Weighted clusters for a compass-type model on a four-coordinated hexagonal net, K = (−1, −0.4)

Spins 1/2 with Pauli matrices σ = (X, Y, Z) sit on an infinite four-coordinated hexagonal net. Its 3D cell has six sites (A1 to A6), and A4(0,0,1) is A4 shifted by (0,0,1) cells. Each cell's twelve bonds form two symmetry classes:
class 1, K₁ = −1: x-bonds A1–A3, A1–A4(0,0,1), A3–A4; y-bonds A2–A5, A2–A6, A5–A6(0,0,1) (making chains)
class 2, K₂ = −0.4: z-bonds A1–A2, A1–A6(0,−1,1), A2–A4(−1,0,0), A3–A5, A3–A6(1,0,0), A4–A5(0,−1,−1) (making chains)
H = Σ K σᵞᵢσᵞⱼ counts each bond once. Here γ is the bond's own axis. Bound the ground-state energy per site, e.

Bounds are rounded outwards (lower ones down, upper ones up), and a tiny safety margin can shift even round values. Gaps and percentages come from the printed numbers.

Let k₁, k₂ be the means of ⟨σᵞσᵞ⟩ over each class. Then e = −k₁ − 0.4 k₂. A symmetry that permutes the bonds' axes permutes X, Y and Z with them, by a rotation that includes time reversal if the permutation is odd. A site's half of its bonds splits by axis into anticommuting sums, with norms (1, 0.4) at A1. Their squares add, so e ≥ −√(1² + 0.4²) ≥ −1.0771.

Any state bounds e from above. These repeat a unit along the given cell vectors, perhaps with commuting or disjoint gates on top, so that interval arithmetic can evaluate them on the infinite lattice.
optimized unit | repeated by | e ≤
six unentangled spins | (1,0,0) (0,1,0) (0,0,1) | −1 + 10⁻⁶
six spins with 12 commuting gates exp(−iθSᶻSᶻ), one a bond, in local axes | (1,0,0) (0,1,0) (0,0,1) | −1.0199
one 12-site cluster | (1,1,−1) (1,0,0) (0,1,1) | −1.0066
one 12-site cluster joined by two 4-site gates | (1,1,−1) (1,0,0) (0,1,1) | −1.0100

For Anderson's cluster bound, spread one cell's total couplings, −6 for k₁ and −2.4 for k₂, over the matching terms in a cluster, to make an operator W. Averaged over its symmetry copies, ⟨W⟩ = 6e in the ground state, so e ≥ λ/6 for its lowest eigenvalue λ. The weights can be tuned, and other terms added with weights that cancel over equivalent places, since neither changes that average. These are five of 38 clusters tried with tuned weights, each the best trade-off of bound and simplicity in its size range, except III, picked as a weaker contrast:
I, a square with two of its eight neighbours: A1, A2, A5, A3, A6, A4
II, a class-1 bond with its six neighbours: A1, A3, A2, A5, A4, A4(0,0,1), A6(1,0,0), A6(0,−1,1)
III, an octagon with two of its 14 neighbours: A1, A2, A6, A5(0,0,−1), A2(0,0,−1), A1(0,0,−1), A4, A3, A5, A3(0,0,−1)
IV, A1 with its four neighbours and six further sites: A1, A3, A4(0,0,1), A2, A6(0,−1,1), A5, A5(0,−1,0), A4, A3(0,0,1), A6(1,0,0), A2(1,0,1)
V, A1 with its four neighbours and eight further sites: A1, A3, A4(0,0,1), A2, A6(0,−1,1), A5, A5(0,−1,0), A4, A3(0,0,1), A6(1,0,0), A2(1,0,1), A2(0,−1,0), A6(0,0,1)

The table has certified lower bounds on e, with the number of free weights in brackets. The gap is from a row's best bound to the best trial state's energy, relative to that energy's magnitude, 1.0199.
cluster | sites | bonds by class | equal weights | tuned weights | added pair terms | added four-site terms | gap | seconds
I | 6 | 4+2 | −1.0542 | −1.0479 (1) | −1.0479 (6) | −1.0479 (9) | 2.7% | 0.1
II | 8 | 4+4 | −1.0365 | −1.0282 (3) | −1.0282 (17) | not run | 0.81% | 0.2
III | 10 | 8+4 | −1.0542 | −1.0479 (1) | −1.0409 (9) | not run | 2.1% | 0.3
IV | 11 | 6+6 | −1.0322 | −1.0232 (4) | −1.0227 (46) | not run | 0.27% | 10
V | 13 | 8+6 | −1.0395 | −1.0229 (5) | −1.0228 (66)* | not run | 0.28% | 67
A * marks a search that stopped early. On IV, tuned weights close 73% of the gap from −1.0322 and added pair terms 4.1%. The 8 sites of II beat the 10 of III by 0.0127.

Number the sites of IV from 1 to 11. Each row's terms share its weight evenly.
for | terms | equal weight | mean in a ground state of that W | tuned weight
k₁ | 1–2, 1–3 | −2 | 0.950 | −5.2
k₁ | 2–8, 3–9 | −2 | 0.969 | −0.1
k₁ | 4–6, 5–7 | −2 | 0.978 | −0.7
k₂ | 1–4, 1–5 | −0.8 | 0.144 | −1.2
k₂ | 2–6, 3–7 | −0.8 | 0.147 | −0.6
k₂ | 2–10, 3–11 | −0.8 | 0.210 | −0.6
Equal weights let k₁ be 0.950 on 1–2 but 0.978 on the equivalent 4–6. Tuning gives these two terms the weights −2.6 and −0.35, and both means become 0.972 in a mixture of the tuned W's lowest states. With these rounded weights, interval Cholesky factorization proves W ≥ −6.1395, so e ≥ −1.0233. The table's −1.0232 comes from a separate certificate, with the weights tuned to seven decimals.

That optimum still tells apart operators that the lattice makes equivalent. Added terms equalize the set below, the best of up to four tried, using one of the 42 further free weights.
added terms | mean beforehand | weight
X₈X₉ | 1.000 | 0.19
Y₁₀Y₁₁ | 0.042 | −0.19
The six earlier weights are now −5.1, −0.4, −0.5, −1.12, −0.65, −0.63. With this rounding, W ≥ −6.1366, so e ≥ −1.0228, a gain of 0.0005. The table's −1.0227 comes from a separate certificate, with all 46 free weights tuned to seven decimals.

The best lower bound is the table's entry for IV with added pair terms, whose certificate isn't printed. So −1.0227 ≤ e ≤ −1.0199, which is 0.0199 to 0.0227 below the unentangled state's −1. Diagonalizing 12 sites with periods (1,1,−1) (1,0,0) (0,1,1) gives an uncertified −1.0204.
uncertified mean | optimum of cluster IV | best trial state | difference × coefficient in e
k₁ | 0.9738 | 0.9803 | −0.0065
k₂ | 0.1221 | 0.0990 | 0.0092
The last column adds up to 0.0027, which differs from cluster IV's gap of 0.0028 owing to rounding.

Retuning cluster IV, without added terms, at other values of K₂ gives these bounds, beside its uncertified means:
K₂ | e ≥ | k₁ | k₂
−1 | −1.2311 | 0.60 | 0.64
−0.8 | −1.1247 | 0.79 | 0.42
−0.6 | −1.0593 | 0.91 | 0.24
−0.2 | −1.0054 | 0.99 | 0.06
0 | −1.0001 | 1.00 | 0.00
0.4 | −1.0232 | 0.97 | −0.13
Used as a trial state at another K₂, the original ground state has energy e + (k₂)(K₂ + 0.4), which can't be below that row's bound. Since e ≤ −1.0199, K₂ = −0.2 gives k₂ ≥ (−1.0054 + 1.0199)/0.2 ≥ 0.072 and K₂ = −0.6 gives k₂ ≤ (−1.0593 + 1.0199)/(−0.2) ≤ 0.197.